Counting the levels of a potential that changes its power

In the continuum in three dimensions, H = −∇² + V(r) (ħ = 1, mass ½), with V(r) = 0.5√(1 + r). For E = 2.1, 1.9 and 1.6, limit the number N(ℓ) of levels below E with angular momentum ℓ, and the total Σ(2ℓ + 1)N(ℓ).

Limits and their constants are rounded outwards to the digits shown (lower ones down, upper ones up), before being turned into whole counts. The tables' limits and the percentages come from the printed numbers.

In t = ln r, N(ℓ) counts the levels of −d²/dt² − q below −λ², where λ = ℓ + ½ and q = r²(E − V). At E = 2.1, q = 2.1r² − 0.5r²√(1 + r), which peaks at r ≈ 11 and vanishes at 16.6. As q ≤ 44.63 ≤ 7.5², only ℓ ≤ 6 can count (Hardy). Each nodal interval needs its own share of ∫q₊^p dt, where q₊ = max(q, 0) (Bargmann for p = 1, otherwise Glaser–Martin–Grosse–Thirring):
∫q₊ dt ≈ 53.914, times 1/2, gives N ≤ 26.96/λ
∫q₊² dt ≈ 1632.9, times 3/16, gives N ≤ 306.2/λ³
∫q₊⁴ dt ≈ 2250800, times 945/8192, gives N ≤ 259700/λ⁷
∫√q₊ dt ≈ 12.305, times 2/π, gives N ≤ 7.84, as V is monotonic (Calogero–Cohn)
Solvable wells in t, with y ∝ r^b, give both limits. Morse's c + A(2y − y²) has ⌈(√A − √(λ² − c))/|b| − ½⌉ levels. Pöschl and Teller's c + Ay/(1 + y)² has ⌈(√(A + b²/4) − 2√(λ² − c))/b − ½⌉ levels. A negative count means none. Interval arithmetic proves:
(a) Aimed at ℓ = 0, y = (r/10)^(3/2) allows q ≥ −1.63 + 38(2y − y²), so N ≥ ⌈3.609 − 2√(λ² + 1.63)/3⌉.
(b) Aimed at ℓ = 4, y = (r/9.7)⁴ allows q ≤ 13.02 + 144y/(1 + y)², so N ≤ ⌈2.542 − √(λ² − 13.02)/2⌉ for λ² > 13.02.
(c) Aimed at ℓ = 0, y = (r/11)^(5/4) allows q ≤ 45(2y − y²), so N ≤ ⌈4.867 − 4λ/5⌉.
The table has the three integral limits that depend on λ, which are to be rounded down, and the lettered ones, which are to be rounded up. Then come the range that all the limits prove, Calogero and Cohn's included, and the true N from a validated node count.
ℓ | p=1 | p=2 | p=4 | (a) | (b) | (c) | proved | N
0 | 53.92 | 2450 | 33300000 | 2.69 | none | 4.47 | 3–5 | 4
1 | 17.98 | 90.8 | 15200 | 2.29 | none | 3.67 | 3–4 | 3
2 | 10.8 | 19.6 | 426 | 1.73 | none | 2.87 | 2–3 | 3
3 | 7.71 | 7.15 | 40.4 | 1.12 | none | 2.07 | 2–3 | 2
4 | 5.992 | 3.37 | 6.95 | 0.49 | 1.20 | 1.27 | 1–2 | 1
5 | 4.91 | 1.85 | 1.71 | −0.16 | 0.47 | 0.47 | 0–1 | 1
6 | 4.15 | 1.12 | 0.53 | −0.81 | −0.16 | −0.33 | 0 | 0
The total, 62, is bracketed by 3 + 9 + 10 + 14 + 9 = 45 and 5 + 12 + 15 + 21 + 18 + 11 = 82. For ℓ ≤ 6, Bargmann alone allows 344, and all the integrals 150. Numerically, as λ rises from ½, N drops at λ ≈ 0.80, 2.57, 4.25 and 5.88. These have Σλ ≈ 13.50 and Σλ³ ≈ 297.5, which are 50% and 97% of their Lieb–Thirring limits, 26.96 and 306.2.

At E = 1.9, q = 1.9r² − 0.5r²√(1 + r), which peaks at r ≈ 8.6 and vanishes at 13.4. As q ≤ 25.95 ≤ 5.5², only ℓ ≤ 4 can count. The integrals are about 31.289, 551.09, 256870 and 9.3648, so N ≤ 15.65/λ, 103.4/λ³, 29640/λ⁷ and 5.97.
(a) Aimed at ℓ = 3, y = (r/8.6)^(3/2) allows q ≥ −3.18 + 29(2y − y²), so N ≥ ⌈3.090 − 2√(λ² + 3.18)/3⌉.
(b) Aimed at ℓ = 0, y = (r/8.2)^(3/2) allows q ≥ −1.09 + 23(2y − y²), so N ≥ ⌈2.697 − 2√(λ² + 1.09)/3⌉.
(c) Aimed at ℓ = 3, y = (r/8)⁴ allows q ≤ 8.51 + 76y/(1 + y)², so N ≤ ⌈1.737 − √(λ² − 8.51)/2⌉ for λ² > 8.51.
(d) Aimed at ℓ = 0, y = (r/8.6)^(5/4) allows q ≤ 26(2y − y²), so N ≤ ⌈3.580 − 4λ/5⌉.
ℓ | p=1 | p=2 | p=4 | (a) | (b) | (c) | (d) | proved | N
0 | 31.3 | 828 | 3800000 | 1.85 | 1.92 | none | 3.18 | 2–4 | 3
1 | 10.5 | 30.7 | 1740 | 1.53 | 1.47 | none | 2.38 | 2–3 | 2
2 | 6.26 | 6.62 | 48.6 | 1.04 | 0.89 | none | 1.58 | 2 | 2
3 | 4.48 | 2.42 | 4.61 | 0.47 | 0.26 | 0.78 | 0.78 | 1 | 1
4 | 3.48 | 1.14 | 0.80 | −0.14 | −0.39 | 0.03 | −0.02 | 0 | 0
The total, 26, is bracketed by 2 + 6 + 10 + 7 = 25 and 4 + 9 + 10 + 7 = 30.

At E = 1.6, q = 1.6r² − 0.5r²√(1 + r), which peaks at r ≈ 5.9 and vanishes at 9.24. As q ≤ 9.98 ≤ 3.5², only ℓ ≤ 2 can count. The integrals are about 11.983, 81.169, 5596.0 and 5.7838, so N ≤ 5.992/λ, 15.22/λ³, 645.6/λ⁷ and 3.69.
(a) Aimed at ℓ = 0, y = (r/5.9)^(3/2) allows q ≥ −1.15 + 11(2y − y²), so N ≥ ⌈1.711 − 2√(λ² + 1.15)/3⌉.
(b) Aimed at ℓ = 0, y = (r/5.9)^(5/4) allows q ≤ 10(2y − y²), so N ≤ ⌈2.030 − 4λ/5⌉.
ℓ | p=1 | p=2 | p=4 | (a) | (b) | proved | N
0 | 11.99 | 122 | 82700 | 0.92 | 1.63 | 1–2 | 2
1 | 3.995 | 4.51 | 37.8 | 0.48 | 0.83 | 1 | 1
2 | 2.40 | 0.98 | 1.06 | −0.11 | 0.03 | 0 | 0
The total, 5, is bracketed by 1 + 3 = 4 and 2 + 3 = 5.